Certified correlations of the spin-(½, 1) XYZ chain

Each cell n ∈ ℤ has spins aₙ and bₙ of lengths ½ and 1 (ħ = 1), and

H = Σₙ [aˣₙbˣₙ + bˣₙaˣₙ₊₁ + 0.5 (aʸₙbʸₙ + bʸₙaʸₙ₊₁) + 2 (aᶻₙbᶻₙ + bᶻₙaᶻₙ₊₁)].

Bound the mean of O = aˣₙbˣₙ, averaged over n, in every ground state, and then other correlations.

Bounds, including those on probabilities, are rounded outwards (lower ones down, upper ones up). Widths and probabilities come from the printed bounds.

The spectrum of O runs from −0.5 to 0.5. A matrix-product state of bond dimension χ = 16 has energy at most U = −2.14102 per cell. A ground state of H is a trial state for H + tΣₙO, so if that operator's energy is at least L(t), then t⟨O⟩ ≥ L(t) − U.

For t = 0.5, that operator is the sum of the translates of

K = 0.8 aˣ₂bˣ₂ + 0.7 aˣ₃bˣ₃ + 0.3 bˣ₁aˣ₂ + 0.7 bˣ₂aˣ₃ + 0.5 aʸ₃bʸ₃ + 0.4 bʸ₁aʸ₂ + 0.1 bʸ₂aʸ₃ + 1.4 aᶻ₂bᶻ₂ + 0.6 aᶻ₃bᶻ₃ + 0.1 bᶻ₁aᶻ₂ + 1.9 bᶻ₂aᶻ₃.

The sectors of K begin at −2.2123 for even parity under Π(−1)^(s − m) and −2.182 for odd. So ⟨O⟩ ≥ (−2.213 + 2.14102)/0.5 ≥ −0.144.

For t = −0.5, take

K = 0.295 aˣ₂bˣ₂ + 0.205 aˣ₃bˣ₃ + 0.482 bˣ₁aˣ₂ + 0.518 bˣ₂aˣ₃ + 0.283 aʸ₂bʸ₂ + 0.217 aʸ₃bʸ₃ + 0.411 bʸ₁aʸ₂ + 0.089 bʸ₂aʸ₃ + 1.998 aᶻ₂bᶻ₂ + 0.002 aᶻ₃bᶻ₃ + 0.547 bᶻ₁aᶻ₂ + 1.453 bᶻ₂aᶻ₃.

The sectors of K begin at −2.1057 for even parity and −2.1058 for odd. So ⟨O⟩ ≤ (−2.106 + 2.14102)/(−0.5) ≤ −0.070.

Averaged over translations, any state's density matrix on the consecutive sites a₁, b₁, a₂, b₂, a₃, b₃ (written a₁…b₃) has equal marginals on its first and last four spins. Minimizing the energy over all such matrices, at round values of t picked with hindsight from the optimization below, gives:

t | L(t) | ⟨O⟩
−0.2 | −2.1234 | ≤ −0.088
−0.1 | −2.1321 | ≤ −0.089
−0.05 | −2.1367 | ≤ −0.086
0.05 | −2.1465 | ≥ −0.110
0.1 | −2.1516 | ≥ −0.106
0.2 | −2.1624 | ≥ −0.107

With t optimized for each side, and shown rounded, the interval closes as follows. Each row rests on separate certificates, which are not printed. Widths are fractions of the operator's spectral range.

best cluster tried of each length, by L(0) | L(0) | best t (lower, upper) | ⟨O⟩ | width | time
b₁a₂b₂ | −2.181 | 0.92, −0.961 | −0.198 to −0.056 | 14% | 0.03 s
a₁…b₂ | −2.157 | 0.5467, −0.584 | −0.178 to −0.070 | 11% | 0.05 s
b₁…b₃ | −2.1432 | 0.22, −0.23 | −0.120 to −0.083 | 3.7% | 0.2 s
a₁…b₃ | −2.14144 | 0.10, −0.10 | −0.106 to −0.089 | 1.7% | 1 s

Without any U, a₁…b₃ allows −0.5 to 0.5; with U = −1.99999 (χ = 1), −0.254 to 0.041; with U = −2.14052 (χ = 2), −0.109 to −0.086.

The same method bounds other means. The last two columns, from the density matrix that gives L(0) and from the trial state, are uncertified.

operator | spectral range | proved on a₁…b₃ | width | at L(0) | trial state
aˣₙbˣₙ | 1 | −0.106 to −0.089 | 1.7% | −0.098 | −0.096
aʸₙbʸₙ | 1 | −0.098 to −0.083 | 1.5% | −0.090 | −0.090
aᶻₙbᶻₙ | 1 | −0.4683 to −0.4594 | 0.89% | −0.4640 | −0.4646
(bᶻₙ)² | 1 | 0.9602 to 0.9684 | 0.82% | 0.9644 | 0.9652
aˣₙaˣₙ₊₁ | 0.5 | 0.0088 to 0.0170 | 1.6% | 0.0129 | 0.0119
aᶻₙaᶻₙ₊₁ | 0.5 | 0.2117 to 0.2191 | 1.5% | 0.2155 | 0.2158
aʸₙaʸₙ₊₁ | 0.5 | 0.0019 to 0.0093 | 1.5% | 0.0056 | 0.0054
bˣₙbˣₙ₊₁ | 2 | 0.026 to 0.057 | 1.6% | 0.041 | 0.034
bᶻₙbᶻₙ₊₁ | 2 | 0.916 to 0.934 | 0.90% | 0.926 | 0.927

These averages over n have consequences. The spin bₙ has z component 0 with mean probability 3.1 to 4.0%.